# Anderson's bound from overlapping clusters, with boundary terms: one C–C π bond and one C–H σ bond of cis-hex-3-ene-1,5-diyne with its C6–H10 bond stretched to 2.10 Å

cis-hex-3-ene-1,5-diyne (C₆H₄, SMILES C#C/C=C\C#C, with its heavy atoms numbered from the left), with its C6–H10 bond stretched from 1.05 to 2.10 Å. Bond lengths in Å: C5–C6 1.20. We keep 4 electrons in 4 atom-centred combinations of RHF/6-31G orbitals, and freeze the other 36. They are 1 = sp(C6→H10), 2 = s(H10), 3 = p(C5), 4 = p(C6). Only the Coulomb integrals (pp|qq) and the larger exchange integrals (pq|pq) are kept, and the mean field of the others is included in h.

H = Σ h_pq E_pq + ½ Σ (pq|rs) (E_pq E_rs − δ_qr E_ps), where E_pq = a†_p↑ a_q↑ + a†_p↓ a_q↓. It is defined by these rounded integrals, in units of 5 millihartree, with h_pq = h_qp and (pq|rs) = (qp|rs) = (rs|pq). Any others are zero.
h11 = −349, h22 = −242, h33 = −238, h44 = −301, h12 = −20, h34 = −40
(11|11) = 137, (11|22) = 63, (11|33) = 59, (11|44) = 112, (22|22) = 134, (22|33) = 32, (22|44) = 49, (33|33) = 126, (33|44) = 70, (44|44) = 122
(14|14) = 14

Proved bounds are rounded outwards, and the gaps between them come from the printed numbers. Means, estimates and other approximate numbers below are rounded one at a time, so a list of them can miss its exact total in the last digit, and one that shows as zero may just be small. The bounds and gains that are used to compare choices come from unrounded coefficients, so a proof with rounded ones can differ from them. Choices that are combined are tuned again together, so their gains do not simply add.

The aim is to bound the lowest energy E of 4 electrons from below. If H is a sum of terms H_c on small clusters, and each has the lowest level e_c, then every H_c − e_c is a sum of squares, and E ≥ Σ e_c. Let z1 = E_11 − 1 be the excess of electrons in orbital 1, S1 its spin, T12 = E_12 + E_21 a hop and P12 = (E_12² + E_21²)/2 a pair hop, and so on.

## A trial state

For an upper bound use a Gutzwiller state ψ. Start from the determinant with these molecular orbitals, given as unnormalized combinations of orbitals 1 to 4:
two electrons in each of (5, 4, 0, 0) and (0, 0, 1, 1)
Expand it in occupations of the original orbitals, and multiply each term by g_p for every doubly occupied p, with g = (0.5, 0.4, 0.7, 0.7).
Summing exactly over its determinants gives ⟨z⟩ ≈ (0.12, −0.12, 0.00, 0.00) and E ≤ −827.99.

## Making H short-ranged

Choose a few clusters so that every hop and exchange integral lies in one, preferring those whose couplings are strong and share an orbital: A = {1, 2, 4} and B = {1, 3, 4}. We allow at most four clusters of three orbitals, and stop sooner if an extra one would add little in that respect.
In terms of the z, H has the constant −752, the linear terms −53.5 z1 − 31 z2 − 14 z3 − 16 z4, and the repulsion ½ Σ J_pq z_p z_q, with J_pq = (pp|qq) − ½ (pq|pq) for p ≠ q and J_pp = (pp|pp). An exchange integral also contributes (pq|pq)(P_pq − 2 S_p·S_q). The repulsion reaches beyond the clusters, so split it into a part that fits inside them and a long-ranged part W(z) that is a sum of squares when the charges add up to zero. The more is kept inside, the less is lost with W. Tuned numerically for clusters that share each term equally, and rounded, the part inside is
39.1 z1² + 73.1 z2² + 17.8 z3² − 1.2 z4² + 39.8 z1 z2 − 8 z1 z3 + 21 z1 z4 − 37.3 z3 z4
Exact elimination shows that the rest, W, is nonnegative for charges that add up to zero. So W(z − m) ≥ 0 for m = (0.1, −0.1, 0, 0), which is near ⟨z⟩ and has the same sum as z. Dropping that square leaves W(z) − W(z − m), which has at most a constant and terms that are linear in z. Since Σ z = 0, we can also take a tuned chemical potential μ = −12.1 from every linear term and put it in the constant, which matters because the number of electrons in a cluster is not fixed. Then
H ≥ −752.001 − 37.84 z1 − 15.36 z2 + 1.6 z3 − 0.4 z4 + 39.1 z1² + 73.1 z2² + 17.8 z3² − 1.2 z4² + 39.8 z1 z2 − 8 z1 z3 + 21 z1 z4 − 37.3 z3 z4 − 20 T12 − 28 S1·S4 + 14 P14 − 40 T34

## Equal shares

Divide each term about equally among the clusters that contain it:
HA = −18.9 z1 − 15.36 z2 − 0.2 z4 + 19.6 z1² + 73.1 z2² − 0.6 z4² + 39.8 z1 z2 − 20 T12 + 10.5 z1 z4 − 14 S1·S4 + 7 P14
HB = −18.94 z1 + 1.6 z3 − 0.2 z4 + 19.5 z1² + 17.8 z3² − 0.6 z4² − 8 z1 z3 + 10.5 z1 z4 − 14 S1·S4 + 7 P14 − 37.3 z3 z4 − 40 T34

| cluster | lowest level, rounded down, with its three best numbers of electrons |
| --- | --- |
| A | −22.56 with 2 (singlet); −22.51 with 3 (doublet); −22.52 with 4 (singlet) |
| B | −34.39 with 2 (triplet); −57.65 with 3 (doublet); −57.7 with 4 (singlet) |

So E ≥ −752.001 − 22.56 − 57.7 = −832.261.

## Where the clusters disagree

The bound can be low because we dropped a square, or because the separate ground states of the clusters fail to fit together into one state of all the electrons. To fit, they must at least agree about the orbitals that they share. We compare seven types of operator on those orbitals: charges, squared charges, products of charges, hops, spin couplings, pair hops and hops times charges, by which we mean (z_p + z_q) T_pq. Here are the means in those ground states, for up to three operators of each type, on which they differ most.

| operator | in each cluster | in ψ |
| --- | --- | --- |
| z1 | 0.09 in A, 1.00 in B | 0.12 |
| z4 | −1.00 in A, −0.10 in B | 0.00 |
| z1² | 0.24 in A, 1.00 in B | 0.20 |
| z4² | 1.00 in A, 0.35 in B | 0.33 |
| P14 | −0.01 in A, −0.04 in B | 0.00 |

Adding x times an operator to one cluster and taking it from another leaves the sum unchanged. To first order it raises the bound by x times the difference of the means, so it should be added where its mean is larger. But that holds only until another level of a cluster becomes its lowest, which can be almost at once, as tuning μ tends to leave two levels nearly tied. So the means are only a guide. Even operators that aren't in H can be moved.

Here is the bound when some types of operator may be moved in the best way, with μ and the split of the repulsion tuned again each time (computed, not proved). With exactly equal shares it is about −832.12, and all the types together would give about −829.29. To find which of them matter, add them one at a time, best first. Stop at four, or once all the rest would gain less than 1 millihartree or 8% of the remaining gap to the upper bound. Besides rounding, two things can make a proof fall short of these bounds: its tuning favours small coefficients, and leaves W a safety margin.

Alone: charges, −829.52; squared charges, −832.12; products of charges, −832.12; hops, −832.12; spin couplings, −831.99; pair hops, −832.12; hops times charges, −832.12. Take the charges.

Adding next: squared charges, −829.46; products of charges, −829.51; hops, −829.52; spin couplings, −829.33; pair hops, −829.51; hops times charges, −829.52. Take the spin couplings.

## A second bound

Tuned again for that choice, and rounded, the part inside is
0.6 z1² + 42.7 z2² + 31.3 z3² + 0.3 z4² − 29.1 z1 z2 − 15.9 z1 z3 + 1.5 z1 z4 − 11.6 z2 z4 − 22.3 z3 z4
Exact elimination shows that the new W is also nonnegative for charges that add up to zero. With the same m, and μ = −36.5,
H ≥ −752.001 − 12.63 z1 + 9.85 z2 + 26.79 z3 + 24.79 z4 + 0.6 z1² + 42.7 z2² + 31.3 z3² + 0.3 z4² − 29.1 z1 z2 − 15.9 z1 z3 + 1.5 z1 z4 − 11.6 z2 z4 − 22.3 z3 z4 − 20 T12 − 28 S1·S4 + 14 P14 − 40 T34

Letting the charges and spin couplings move, and rounding, gives
HA = −12.4 z1 + 9.85 z2 − 1.1 z4 + 0.3 z1² + 42.7 z2² + 0.1 z4² − 29.1 z1 z2 − 20 T12 + 0.8 z1 z4 − 7.3 S1·S4 + 7 P14 − 11.6 z2 z4
HB = −0.23 z1 + 26.79 z3 + 25.89 z4 + 0.3 z1² + 31.3 z3² + 0.2 z4² − 15.9 z1 z3 + 0.7 z1 z4 − 20.7 S1·S4 + 7 P14 − 22.3 z3 z4 − 40 T34

| cluster | lowest level, rounded down, with its three best numbers of electrons |
| --- | --- |
| A | −19.19 with 2 (singlet); −19.1 with 3 (doublet); −19.08 with 5 (doublet) |
| B | −58.3 with 2 (singlet); −58.28 with 3 (doublet); −58.27 with 4 (singlet) |

So E ≥ −752.001 − 19.19 − 58.3 = −829.491.

The lower bound is at most 1.51 below the upper bound. Evaluating each nonnegative part in ψ shows where that slack lies.

| part | slack |
| --- | --- |
| the dropped square W(z − m) | 0.05 |
| cluster A, above its lowest level | 0.58 |
| cluster B, above its lowest level | 0.86 |
| rounding of the total and of the rows above | 0.02 |

## Result

So, rounding outwards, −829.50 ≤ E ≤ −827.99 is proved for this Hamiltonian. The window is 1.51 wide (about 7.6 millihartree). Diagonalizing in floating point gives E ≈ −829.29, which isn't part of the proof.

# The same method for 3 electrons in 5 orbitals of HBe···Cl···H with Cl 2.08 Å from Be and 2.53 Å from H4

The reacting complex HBe···Cl···H, with Cl 2.08 Å from Be and 2.53 Å from H4, in a straight line. It lies along z. We keep 3 electrons in 5 atom-centred combinations of ROHF/6-31G orbitals of the doublet, and freeze the other 20. They are 1 = sp(Cl→Be), 2 = sp(Be→Cl), 3 = s(H4), 4 = px(Be), 5 = py(Be). Only the Coulomb integrals (pp|qq) and the larger exchange integrals (pq|pq) are kept, and the mean field of the others is included in h. Off-diagonal elements of h that are smaller than 40 millihartree are dropped.

H = Σ h_pq E_pq + ½ Σ (pq|rs) (E_pq E_rs − δ_qr E_ps), where E_pq = a†_p↑ a_q↑ + a†_p↓ a_q↓. It is defined by these rounded integrals, in units of 10 millihartree, with h_pq = h_qp and (pq|rs) = (qp|rs) = (rs|pq). Any others are zero.
h11 = −137, h22 = −81, h33 = −81, h44 = −58, h55 = −58, h12 = −27, h13 = 5
(11|11) = 69, (11|22) = 36, (11|33) = 19, (11|44) = 26, (11|55) = 26, (22|22) = 45, (22|33) = 13, (22|44) = 35, (22|55) = 35, (33|33) = 63, (33|44) = 12, (33|55) = 12, (44|44) = 36, (44|55) = 32, (55|55) = 36
(24|24) = 5, (25|25) = 5

The aim is to bound the lowest energy E of 3 electrons from below.

## A trial state

For an upper bound use a Gutzwiller state ψ. Start from the determinant with these molecular orbitals, given as unnormalized combinations of orbitals 1 to 5:
two electrons in (20, 12, −1, 0, 0)
one up electron in (1, 2, 20, 0, 0)
Expand it in occupations of the original orbitals, and multiply each term by g_p for every doubly occupied p, with g = (0.85, 0.8, 0.85, 1, 1).
Summing exactly over its determinants gives ⟨z⟩ ≈ (0.42, −0.42, 0.00, −1.00, −1.00) and E ≤ −284.52.

## Making H short-ranged

Choose a few clusters so that every hop and exchange integral lies in one, preferring those whose couplings are strong and share an orbital: A = {1, 2, 3}, B = {1, 2, 4} and C = {1, 2, 5}. We allow at most four clusters of three orbitals, and stop sooner if an extra one would add little in that respect.
In terms of the z, H has the constant −174, the linear terms 4.5 z1 + 55.5 z2 + 6.5 z3 + 62.5 z4 + 62.5 z5, and the repulsion ½ Σ J_pq z_p z_q, with J_pq = (pp|qq) − ½ (pq|pq) for p ≠ q and J_pp = (pp|pp). An exchange integral also contributes (pq|pq)(P_pq − 2 S_p·S_q). The repulsion reaches beyond the clusters, so split it into a part that fits inside them and a long-ranged part W(z) that is a sum of squares when the charges add up to zero. Tuned numerically for clusters that share each term equally, and rounded, the part inside is
10.7 z1² − 7.5 z2² + 26.3 z3² + 2 z4² + 2 z5² − 17.7 z1 z2 − 9.5 z1 z3 − 0.2 z1 z4 − 0.2 z1 z5 − 21.7 z2 z3
Exact elimination shows that the rest, W, is nonnegative for charges that add up to zero. So W(z − m) ≥ 0 for m = (0.4, −0.4, 0, −1, −1), which is near ⟨z⟩ and has the same sum as z. Dropping that square leaves W(z) − W(z − m), which has at most a constant and terms that are linear in z. Since Σ z = −2, we can also take a tuned chemical potential μ = −29.6 from every linear term and put it in the constant, which matters because the number of electrons in a cluster is not fixed. Then
H ≥ −183.856 − 20.74 z1 + 17.58 z2 + 9.62 z3 + 25.58 z4 + 25.58 z5 + 10.7 z1² − 7.5 z2² + 26.3 z3² + 2 z4² + 2 z5² − 17.7 z1 z2 − 9.5 z1 z3 − 0.2 z1 z4 − 0.2 z1 z5 − 21.7 z2 z3 − 27 T12 + 5 T13 − 10 S2·S4 + 5 P24 − 10 S2·S5 + 5 P25

## Equal shares

Divide each term about equally among the clusters that contain it:
HA = −6.9 z1 + 5.9 z2 + 9.62 z3 + 3.6 z1² − 2.5 z2² + 26.3 z3² − 5.9 z1 z2 − 9 T12 − 9.5 z1 z3 + 5 T13 − 21.7 z2 z3
HB = −6.9 z1 + 5.9 z2 + 25.58 z4 + 3.6 z1² − 2.5 z2² + 2 z4² − 5.9 z1 z2 − 9 T12 − 0.2 z1 z4 − 10 S2·S4 + 5 P24
HC = −6.94 z1 + 5.78 z2 + 25.58 z5 + 3.5 z1² − 2.5 z2² + 2 z5² − 5.9 z1 z2 − 9 T12 − 0.2 z1 z5 − 10 S2·S5 + 5 P25

| cluster | lowest level, rounded down, with its three best numbers of electrons |
| --- | --- |
| A | −18.32 with 0 (singlet); −17.54 with 1 (doublet); −18.31 with 3 (doublet) |
| B | −35.61 with 1 (doublet); −41.32 with 2 (singlet); −33.17 with 3 (doublet) |
| C | −35.52 with 1 (doublet); −41.34 with 2 (singlet); −33.3 with 3 (doublet) |

So E ≥ −183.856 − 18.32 − 41.32 − 41.34 = −284.836.

## Where the clusters disagree

The bound can be low because we dropped a square, or because the separate ground states of the clusters fail to fit together into one state of all the electrons. Here are the means in those ground states, for up to three operators of each type, on which they differ most.

| operator | in each cluster | in ψ |
| --- | --- | --- |
| z1 | −1.00 in A, 0.44 in B, 0.44 in C | 0.42 |
| z2 | −1.00 in A, −0.44 in B, −0.44 in C | −0.42 |
| z1² | 1.00 in A, 0.55 in B, 0.55 in C | 0.53 |
| z2² | 1.00 in A, 0.55 in B, 0.55 in C | 0.53 |
| z1 z2 | 1.00 in A, −0.55 in B, −0.55 in C | −0.52 |
| T12 | 0.00 in A, 1.78 in B, 1.78 in C | 1.79 |
| S1·S2 | 0.00 in A, −0.34 in B, −0.34 in C | −0.35 |
| P12 | 0.00 in A, 0.33 in B, 0.33 in C | 0.32 |

Here is the bound when some types of operator may be moved in the best way, with μ and the split of the repulsion tuned again each time (computed, not proved). With exactly equal shares it is about −284.75, and all the types together would give about −284.62.

Alone: charges, −284.70; squared charges, −284.74; products of charges, −284.74; hops, −284.72; spin couplings, −284.74; pair hops, −284.75; hops times charges, −284.75. Take the charges.

## A second bound

Tuned again for that choice, and rounded, the part inside is
6.7 z1² − 5.2 z2² + 28.2 z3² − 19.4 z1 z2 − 11.6 z1 z3 − 6.6 z1 z4 − 6.6 z1 z5 − 17.5 z2 z3
Exact elimination shows that the new W is also nonnegative for charges that add up to zero. With the same m, and μ = −28.8,
H ≥ −184.336 − 31.82 z1 + 19.3 z2 + 11.34 z3 + 23.34 z4 + 23.34 z5 + 6.7 z1² − 5.2 z2² + 28.2 z3² − 19.4 z1 z2 − 11.6 z1 z3 − 6.6 z1 z4 − 6.6 z1 z5 − 17.5 z2 z3 − 27 T12 + 5 T13 − 10 S2·S4 + 5 P24 − 10 S2·S5 + 5 P25

Letting the charges move, and rounding, gives
HA = −6.3 z1 + 6.4 z2 + 11.34 z3 + 2.2 z1² − 1.7 z2² + 28.2 z3² − 6.5 z1 z2 − 9 T12 − 11.6 z1 z3 + 5 T13 − 17.5 z2 z3
HB = −12.7 z1 + 6.4 z2 + 23.34 z4 + 2.2 z1² − 1.7 z2² − 6.5 z1 z2 − 9 T12 − 6.6 z1 z4 − 10 S2·S4 + 5 P24
HC = −12.82 z1 + 6.5 z2 + 23.34 z5 + 2.3 z1² − 1.8 z2² − 6.4 z1 z2 − 9 T12 − 6.6 z1 z5 − 10 S2·S5 + 5 P25

| cluster | lowest level, rounded down, with its three best numbers of electrons |
| --- | --- |
| A | −18.34 with 0 (singlet); −16.08 with 2 (singlet); −18.26 with 3 (doublet) |
| B | −35.42 with 1 (doublet); −41.03 with 2 (singlet); −33.07 with 3 (doublet) |
| C | −35.55 with 1 (doublet); −41.19 with 2 (singlet); −33.09 with 3 (doublet) |

So E ≥ −184.336 − 18.34 − 41.03 − 41.19 = −284.896.

After rounding, that is no better than the first bound, so go back to the equal shares.

The lower bound is at most 0.32 below the upper bound.

| part | slack |
| --- | --- |
| the dropped square W(z − m) | 0.04 |
| cluster A, above its lowest level | 0.12 |
| cluster B, above its lowest level | 0.08 |
| cluster C, above its lowest level | 0.08 |

## Result

So, rounding outwards, −284.84 ≤ E ≤ −284.52 is proved for this Hamiltonian. The window is 0.32 wide (about 3.2 millihartree). Diagonalizing in floating point gives E ≈ −284.62, which isn't part of the proof.

# The same method for 3 electrons in 5 orbitals of HBe···Cl···H with Cl 2.39 Å from Be and 1.74 Å from H4

The reacting complex HBe···Cl···H, with Cl 2.39 Å from Be and 1.74 Å from H4, in a straight line. It lies along z. We keep 3 electrons in 5 atom-centred combinations of ROHF/6-31G orbitals of the doublet, and freeze the other 20. They are 1 = p(Cl→Be), 2 = sp(Be→Cl), 3 = s(H4), 4 = px(Be), 5 = py(Be). Only the Coulomb integrals (pp|qq) and the larger exchange integrals (pq|pq) are kept, and the mean field of the others is included in h. Off-diagonal elements of h that are smaller than 40 millihartree are dropped.

H = Σ h_pq E_pq + ½ Σ (pq|rs) (E_pq E_rs − δ_qr E_ps), where E_pq = a†_p↑ a_q↑ + a†_p↓ a_q↓. It is defined by these rounded integrals, in units of 10 millihartree, with h_pq = h_qp and (pq|rs) = (qp|rs) = (rs|pq). Any others are zero.
h11 = −124, h22 = −75, h33 = −89, h44 = −56, h55 = −56, h12 = −16, h13 = 14
(11|11) = 61, (11|22) = 31, (11|33) = 28, (11|44) = 23, (11|55) = 23, (22|22) = 46, (22|33) = 15, (22|44) = 35, (22|55) = 35, (33|33) = 63, (33|44) = 13, (33|55) = 13, (44|44) = 36, (44|55) = 32, (55|55) = 36
(24|24) = 5, (25|25) = 5

The aim is to bound the lowest energy E of 3 electrons from below.

## A trial state

For an upper bound use a Gutzwiller state ψ. Start from the determinant with these molecular orbitals, given as unnormalized combinations of orbitals 1 to 5:
two electrons in (10, 6, −7, 0, 0)
one up electron in (3, 6, 10, 0, 0)
Expand it in occupations of the original orbitals, and multiply each term by g_p for every doubly occupied p, with g = (1, 0.6, 0.4, 1, 1).
Summing exactly over its determinants gives ⟨z⟩ ≈ (0.39, −0.39, 0.00, −1.00, −1.00) and E ≤ −247.60.

## Making H short-ranged

Choose a few clusters so that every hop and exchange integral lies in one, preferring those whose couplings are strong and share an orbital: A = {1, 2, 3}, B = {1, 2, 4} and C = {1, 2, 5}. We allow at most four clusters of three orbitals, and stop sooner if an extra one would add little in that respect.
In terms of the z, H has the constant −157, the linear terms 11.5 z1 + 59 z2 + 11.5 z3 + 62.5 z4 + 62.5 z5, and the repulsion ½ Σ J_pq z_p z_q, with J_pq = (pp|qq) − ½ (pq|pq) for p ≠ q and J_pp = (pp|pp). An exchange integral also contributes (pq|pq)(P_pq − 2 S_p·S_q). The repulsion reaches beyond the clusters, so split it into a part that fits inside them and a long-ranged part W(z) that is a sum of squares when the charges add up to zero. Tuned numerically for clusters that share each term equally, and rounded, the part inside is
6.2 z1² + 2.5 z2² + 30.2 z3² + 2 z4² + 2 z5² − 13.6 z1 z2 + 2.7 z1 z3 − 10.9 z1 z4 − 10.9 z1 z5 − 6.7 z2 z3 + 0.4 z2 z4 + 0.4 z2 z5
Exact elimination shows that the rest, W, is nonnegative for charges that add up to zero. So W(z − m) ≥ 0 for m = (0.4, −0.4, 0, −1, −1), which is near ⟨z⟩ and has the same sum as z. Dropping that square leaves W(z) − W(z − m), which has at most a constant and terms that are linear in z. Since Σ z = −2, we can also take a tuned chemical potential μ = −10.9 from every linear term and put it in the constant, which matters because the number of electrons in a cluster is not fixed. Then
H ≥ −197.792 − 43.8 z1 + 7.14 z2 − 2.16 z3 + 10.12 z4 + 10.12 z5 + 6.2 z1² + 2.5 z2² + 30.2 z3² + 2 z4² + 2 z5² − 13.6 z1 z2 + 2.7 z1 z3 − 10.9 z1 z4 − 10.9 z1 z5 − 6.7 z2 z3 + 0.4 z2 z4 + 0.4 z2 z5 − 16 T12 + 14 T13 − 10 S2·S4 + 5 P24 − 10 S2·S5 + 5 P25

## Equal shares

Divide each term about equally among the clusters that contain it:
HA = −14.6 z1 + 2.4 z2 − 2.16 z3 + 2.1 z1² + 0.8 z2² + 30.2 z3² − 4.5 z1 z2 − 5.3 T12 + 2.7 z1 z3 + 14 T13 − 6.7 z2 z3
HB = −14.6 z1 + 2.4 z2 + 10.12 z4 + 2.1 z1² + 0.8 z2² + 2 z4² − 4.5 z1 z2 − 5.3 T12 − 10.9 z1 z4 + 0.4 z2 z4 − 10 S2·S4 + 5 P24
HC = −14.6 z1 + 2.34 z2 + 10.12 z5 + 2 z1² + 0.9 z2² + 2 z5² − 4.6 z1 z2 − 5.4 T12 − 10.9 z1 z5 + 0.4 z2 z5 − 10 S2·S5 + 5 P25

| cluster | lowest level, rounded down, with its three best numbers of electrons |
| --- | --- |
| A | −20.86 with 2 (singlet); −20.81 with 3 (doublet); −20.81 with 4 (singlet) |
| B | −16.43 with 2 (singlet); −14.33 with 3 (doublet); −16.44 with 4 (triplet) |
| C | −16.56 with 2 (singlet); −14.36 with 3 (doublet); −16.58 with 4 (triplet) |

So E ≥ −197.792 − 20.86 − 16.44 − 16.58 = −251.672.

## Where the clusters disagree

The bound can be low because we dropped a square, or because the separate ground states of the clusters fail to fit together into one state of all the electrons. Here are the means in those ground states, for up to three operators of each type, on which they differ most.

| operator | in each cluster | in ψ |
| --- | --- | --- |
| z1 | 0.16 in A, 0.93 in B, 0.93 in C | 0.39 |
| z2 | −0.96 in A, 0.07 in B, 0.07 in C | −0.39 |
| z1² | 0.33 in A, 0.93 in B, 0.93 in C | 0.51 |
| z2² | 0.96 in A, 0.07 in B, 0.07 in C | 0.48 |
| z1 z2 | −0.18 in A, 0.00 in B, 0.00 in C | −0.44 |
| T12 | 0.41 in A, 0.50 in B, 0.51 in C | 1.60 |
| (z1 + z2) T12 | −0.25 in A, 0.50 in B, 0.51 in C | −0.02 |

Here is the bound when some types of operator may be moved in the best way, with μ and the split of the repulsion tuned again each time (computed, not proved). With exactly equal shares it is about −251.53, and all the types together would give about −247.66.

Alone: charges, −251.08; squared charges, −251.46; products of charges, −251.21; hops, −248.76; spin couplings, −249.12; pair hops, −250.62; hops times charges, −251.53. Take the hops.

Adding next: charges, −248.58; squared charges, −247.89; products of charges, −248.27; spin couplings, −247.80; pair hops, −248.15; hops times charges, −248.76. Take the spin couplings.

Adding next: charges, −247.67; squared charges, −247.67; products of charges, −247.77; pair hops, −247.79; hops times charges, −247.78. Take the squared charges.

## A second bound

Tuned again for that choice, and rounded, the part inside is
8.4 z1² + 9.2 z2² + 30.2 z3² + 2 z4² + 2 z5² − 4.8 z1 z2 + 4.7 z1 z3 − 10.9 z1 z4 − 10.9 z1 z5 + 6.9 z2 z4 + 6.9 z2 z5
Exact elimination shows that the new W is also nonnegative for charges that add up to zero. With the same m, and μ = −17.5,
H ≥ −179.376 − 35.44 z1 + 28.58 z2 + 6.32 z3 + 19.32 z4 + 19.32 z5 + 8.4 z1² + 9.2 z2² + 30.2 z3² + 2 z4² + 2 z5² − 4.8 z1 z2 + 4.7 z1 z3 − 10.9 z1 z4 − 10.9 z1 z5 + 6.9 z2 z4 + 6.9 z2 z5 − 16 T12 + 14 T13 − 10 S2·S4 + 5 P24 − 10 S2·S5 + 5 P25

Letting the hops, spin couplings and squared charges move, and rounding, gives
HA = −11.8 z1 + 9.5 z2 + 6.32 z3 + 7 z1² + 2.5 z2² + 30.2 z3² − 1.6 z1 z2 − 12.1 T12 + 6.9 S1·S2 + 4.7 z1 z3 + 14 T13
HB = −11.8 z1 + 9.5 z2 + 19.32 z4 + 0.7 z1² + 3.3 z2² + 2 z4² − 1.6 z1 z2 − 2 T12 − 3.4 S1·S2 − 10.9 z1 z4 + 6.9 z2 z4 − 10 S2·S4 + 5 P24
HC = −11.84 z1 + 9.58 z2 + 19.32 z5 + 0.7 z1² + 3.4 z2² + 2 z5² − 1.6 z1 z2 − 1.9 T12 − 3.5 S1·S2 − 10.9 z1 z5 + 6.9 z2 z5 − 10 S2·S5 + 5 P25

| cluster | lowest level, rounded down, with its three best numbers of electrons |
| --- | --- |
| A | −29.92 with 2 (singlet); −32.05 with 3 (doublet); −19.68 with 4 (singlet) |
| B | −18.22 with 1 (doublet); −18.26 with 2 (singlet); −18.21 with 3 (doublet) |
| C | −18.1 with 1 (doublet); −18.2 with 2 (triplet); −18.17 with 3 (doublet) |

So E ≥ −179.376 − 32.05 − 18.26 − 18.2 = −247.886.

The lower bound is at most 0.29 below the upper bound.

| part | slack |
| --- | --- |
| the dropped square W(z − m) | 0.04 |
| cluster A, above its lowest level | 0.02 |
| cluster B, above its lowest level | 0.04 |
| cluster C, above its lowest level | 0.18 |
| rounding of the total and of the rows above | 0.01 |

## Result

So, rounding outwards, −247.89 ≤ E ≤ −247.60 is proved for this Hamiltonian. The window is 0.29 wide (about 2.9 millihartree). Diagonalizing in floating point gives E ≈ −247.65, which isn't part of the proof.